The one-dimensional soft-Coulomb model of H₄

Four electrons on a continuous line repel by w(r) = 1/√(r² + 1), in atomic units. Fixed nuclei of charges 1, 1, 1 and 1 at x = −4.5, −1.5, 2.5 and 4.5 attract each with v(x) = −1/√((x + 4.5)² + 1) − 1/√((x + 1.5)² + 1) − 1/√((x − 2.5)² + 1) − 1/√((x − 4.5)² + 1). E is the lowest singlet, and E′ the second singlet. Nuclear repulsion is not included.

Bounds, including those on v, orbital energies and Onsager's cost, are rounded outwards (lower ones down, upper ones up). Gaps and the percentage recovered come from the printed numbers.

Cutting the line at ±18 with Neumann conditions can only lower E, and v ≥ −0.234 outside. With one, two, three or four electrons out there, their repulsion dropped and the rest bounded as below, the energy is at least −3.697 − 0.234 = −3.931, −2.874 − 2 × 0.234 = −3.342, −1.606 − 3 × 0.234 = −2.308 or −4 × 0.234 = −0.936. So a lower bound for |x| < 18 holds on the whole line, up to −3.931.

At the nuclei, v(−4.5) = −1 − 1/√10 − 1/√50 − 1/√82 = −1.568, v(−1.5) = −1/√10 − 1 − 1/√17 − 1/√37 = −1.723, v(2.5) = −1/√50 − 1/√17 − 1 − 1/√5 = −1.831 and v(4.5) = −1/√82 − 1/√37 − 1/√5 − 1 = −1.722. Inside the cuts, orbitals 1 to 6 have energies of at least −1.606, −1.463, −1.249, −1.124, −0.847, −0.656. Dropping w gives E ≥ −2 × 1.606 − 2 × 1.463 = −6.138.

Onsager: w is positive definite, so the four electrons with countercharges 0.8, 0.9, 0.9 and 0.8 at −4.5, −1.5, 2.5 and 4.5 have energy ≥ 0, self-terms included. In place of their repulsion, v becomes −0.2/√((x + 4.5)² + 1) − 0.1/√((x + 1.5)² + 1) − 0.1/√((x − 2.5)² + 1) − 0.2/√((x − 4.5)² + 1), at a cost of ½(4 + 0.8² + 0.9² + 0.9² + 0.8²)w(0) + 0.72w(2) + 0.72w(3) + 0.81w(4) + 0.72w(6) + 0.72w(7) + 0.64w(9) ≤ 4.487. The new levels inside the cuts give E ≥ −2 × 0.205 − 2 × 0.166 − 4.487 = −5.229, recovering 48% of w's effect (about 1.89).

A preliminary trial state gives E ≤ −4.23. Bazley's inequality w ≥ P[P(w + c)⁻¹P]⁻¹P − c holds for any projection P and shift c > 0. If P keeps the orbital products with energy under the cutoff −4.23 + 6c, all others stay at or above −4.23, and a finite matrix gives the bound. Projected singly, the pairs in the orbitals (1,1,2,2), even or odd under exchange, would trade means for harmonic means:
pair | number | ⟨w⟩ | 1/⟨1/(w + 0.1)⟩ − 0.1
(1,1) even | 1 | 0.643 | 0.546
(1,2) odd | 3 | 0.258 − 0.039 ≈ 0.219 | 0.198
(1,2) even | 1 | 0.258 + 0.039 ≈ 0.297 | 0.229
(2,2) even | 1 | 0.573 | 0.445
First order is about −6.138 + 0.643 + 3 × 0.219 + 0.297 + 0.573 ≈ −3.968. The cutoff −3.63 keeps 591 singlets and gives −4.251. The best trial state's main configurations in the first eight orbitals have these uncertified weights.
orbitals | energy | in that matrix's lowest state | in the best trial state
(1,1,2,2) | −2 × 1.606 − 2 × 1.463 = −6.138 | 0.5400 | 0.5350
(1,1,2,3) | −2 × 1.606 − 1.463 − 1.249 = −5.924 | 0.1536 | 0.1526
(1,1,2,4) | −2 × 1.606 − 1.463 − 1.124 = −5.799 | 0.1047 | 0.1043
(1,2,2,3) | −1.606 − 2 × 1.463 − 1.249 = −5.781 | 0.0352 | 0.0344
(1,1,2,5) | −2 × 1.606 − 1.463 − 0.847 = −5.522 | 0.0195 | 0.0195
(1,1,2,6) | −2 × 1.606 − 1.463 − 0.656 = −5.331 | 0.0190 | 0.0193
(1,2,2,5) | −1.606 − 2 × 1.463 − 0.847 = −5.379 | 0.0176 | 0.0182
all others | – | 0.1104 | 0.1167

Rayleigh–Ritz with walls at ±18 gives upper bounds, and gaps are relative to w's effect, 1.89.
c | cutoff | Neumann states | lower | upper | gap | time
0.1 | −3.63 | 591 | −4.2509 | −4.2460 | 0.26% | 0.29 s
0.2 | −3.03 | 1455 | −4.2491 | −4.2466 | 0.13% | 1.3 s
With fewer states, Neumann cuts at ±6 give −4.388 inside but only −5.025 outside, and walls there give −4.069. Neumann cuts at ±9 give −4.253 inside and −4.235 outside, and walls there give −4.244. Altogether −4.2491 ≤ E ≤ −4.2466.

The same method encloses the other state.
state | bound without w (inside the cuts) | main orbitals and weight | lower | upper | minus E
second singlet | −5.924 | (1,2,3,3), 22% | −3.9975 | −3.9938 | [0.2491, 0.2553]

Moving the four nuclei gives:
spacings | nuclear repulsion | that plus E | E′ − E
2, 3, 1 | 2.0736 | [−2.8494, −2.8432] | [0.3268, 0.3620]
2.5, 3.5, 1.5 | 1.6935 | [−2.8665, −2.8596] | [0.3077, 0.3245]
3, 4, 2 | 1.42223 | [−2.8269, −2.8243] | [0.2491, 0.2553]
3.5, 4.5, 2.5 | 1.2233 | [−2.7791, −2.7744] | [0.1553, 0.1668]
4.5, 5.5, 3.5 | 0.9543 | [−2.7070, −2.7056] | [0.0466, 0.0516]
So along this path the total has a local minimum between (2, 3, 1) and (3, 4, 2).